Bottom of the lowest band, from local energies, in a hexagonal lattice with plane group p3m1

A particle in the infinite continuum has H = −∇² + V, where

V = −0.1 C₁ + 0.2 C₂ + 0.1 C₃
C₁ = cos x + cos y + cos(x − y)
C₂ = sin x − sin y − sin(x − y)
C₃ = cos(2x − y) + cos(x − 2y) + cos(x + y)

The coordinates are the phases bᵢ·r of the cell's reciprocal basis, so ∇² = ∂x² + ∂x∂y + ∂y², with energies in units of ħ²b₁²/2m. Reciprocal vectors G = (h, j) have integer entries, and |G|² = h² + hj + j². Bound the least energy E₀, which is measured from V's mean.

Bounds are rounded outwards (lower ones down, upper ones up). Percentages come from the printed numbers.

Term by term V ≥ −(0.1×3 + 0.2×3 + 0.1×3) = −1.2, and subdividing the cell proves V ≥ v = −0.325. To improve on E₀ ≥ −0.325, write H = (∇ + ∇S)†·(∇ + ∇S) + ε, with S real and periodic. Here ε = V + ∇²S − |∇S|² is the local energy of exp(−S). The first term is nonnegative and annihilates exp(−S), so min ε ≤ E₀ ≤ max ε (Barta).

Build S from C₁, C₂ and C₃. Each symmetrized wave C below has −∇²C = tC, so its coefficient in ∇Cᵢ·∇Cⱼ is that in CᵢCⱼ times (tᵢ + tⱼ − t)/2.

wave | t | size at most
C₁ | 1 | 3
C₂ | 1 | 3
C₃ | 3 | 3
C₄ = cos 2x + cos 2y + cos(2x − 2y) | 4 | 3
C₅ = sin 2x − sin 2y − sin(2x − 2y) | 4 | 3
C₆ = cos(3x − 2y) + cos(3x − y) + cos(2x − 3y) + cos(2x + y) + cos(x − 3y) + cos(x + 2y) | 7 | 6
C₇ = sin(3x − 2y) − sin(3x − y) + sin(2x − 3y) − sin(2x + y) − sin(x − 3y) + sin(x + 2y) | 7 | 6
C₈ = cos 3x + cos 3y + cos(3x − 3y) | 9 | 3
C₉ = cos(4x − 2y) + cos(2x − 4y) + cos(2x + 2y) | 12 | 3

C₁² = 3/2 + C₁ + C₃ + (1/2) C₄, so |∇C₁|² = 3/2 + (1/2) C₁ − (1/2) C₃ − (1/2) C₄
C₁C₂ = −C₂ + (1/2) C₅, so ∇C₁·∇C₂ = −(1/2) C₂ − (1/2) C₅
C₁C₃ = C₁ + C₄ + (1/2) C₆, so ∇C₁·∇C₃ = (3/2) C₁ − (3/4) C₆
C₂² = 3/2 − C₁ + C₃ − (1/2) C₄, so |∇C₂|² = 3/2 − (1/2) C₁ − (1/2) C₃ + (1/2) C₄
C₂C₃ = C₂ − C₅ − (1/2) C₇, so ∇C₂·∇C₃ = (3/2) C₂ + (3/4) C₇
C₃² = 3/2 + C₃ + C₈ + (1/2) C₉, so |∇C₃|² = 9/2 + (3/2) C₃ − (3/2) C₈ − (3/2) C₉

For S = s₁C₁ + s₂C₂ + s₃C₃, ε has mean −1.5 s₁² − 1.5 s₂² − 4.5 s₃², and its terms include C₁ times −0.1 − s₁ − 0.5 s₁² − 3 s₁s₃ + 0.5 s₂², C₂ times 0.2 − s₂ + s₁s₂ − 3 s₂s₃ and C₃ times 0.1 − 3 s₃ + 0.5 s₁² + 0.5 s₂² − 1.5 s₃².

The coefficients −0.1, 0.2 and 1/30 would make ∇²S cancel V. Tuned for a term-by-term estimate, S = −0.079 C₁ + 0.17 C₂ + 0.038 C₃ gives
ε = −0.0592095 − 0.0006645 C₁ − 0.00281 C₂ + 0.0014045 C₃ − 0.0113295 C₄ − 0.01343 C₅ − 0.004503 C₆ − 0.00969 C₇ + 0.002166 C₈ + 0.002166 C₉.
The waves add up to at most 0.18707 in size, so E₀ ≥ −0.2463.

Tuned for the true minimum, S = −0.069 C₁ + 0.15 C₂ + 0.031 C₃ gives
ε = −0.045216 − 0.0157135 C₁ + 0.0257 C₂ + 0.019189 C₃ − 0.0088695 C₄ − 0.01035 C₅ − 0.0032085 C₆ − 0.006975 C₇ + 0.0014415 C₈ + 0.0014415 C₉.
At (0, 0), ε ≈ −0.0720, and subdivision proves −0.0731 ≤ ε ≤ 0.198 everywhere.

Since min ε is concave in S, it can be maximized numerically, and then proved by subdivision. The listed waves join S in order of their terms' sizes in the last ε above. The shortfall is measured from the upper end of −0.057052 ≤ E₀ ≤ −0.057051, which Ritz's method and a Schur complement give in 511 fully symmetric functions (the ground state is positive, so it has that symmetry).

waves in S | rounded coefficients of C₁, C₂, C₃ | E₀ ≥ | relative shortfall | time
C₁, C₂ and C₃ | −0.070, 0.15, 0.031 | −0.0708 | 24% | 21 ms
+ C₅, C₇ | −0.073, 0.15, 0.032 | −0.0699 | 23% | 54 ms
+ C₄, C₆, C₈, C₉ | −0.078, 0.16, 0.036 | −0.0585 | 2.5% | 0.1 s
+ 9 more from the previous row's ε | −0.079, 0.17, 0.037 | −0.05737 | 0.56% | 0.2 s
+ 18 more from the previous row's ε | −0.079, 0.17, 0.037 | −0.05724 | 0.33% | 2.6 s

The dual of the first row minimizes the energy over densities subject only to the uncertainty relation ⟨−∇²⟩ ≥ (1/4) ⟨C₁⟩²/⟨3/2 + (1/2) C₁ − (1/2) C₃ − (1/2) C₄⟩ and those for other mixtures of C₁, C₂ and C₃. These means are uncertified:

mean of | relaxed density | ground state
C₁ | 0.13 | 0.16
C₂ | −0.48 | −0.39
C₃ | −0.041 | −0.028
−∇² | 0.042 | 0.040

Second-order perturbation theory gives −0.1²×(3/2)/1 − 0.2²×(3/2)/1 − 0.1²×(3/2)/3 ≈ −0.08000, which is provably too low, by about 40% of |E₀|.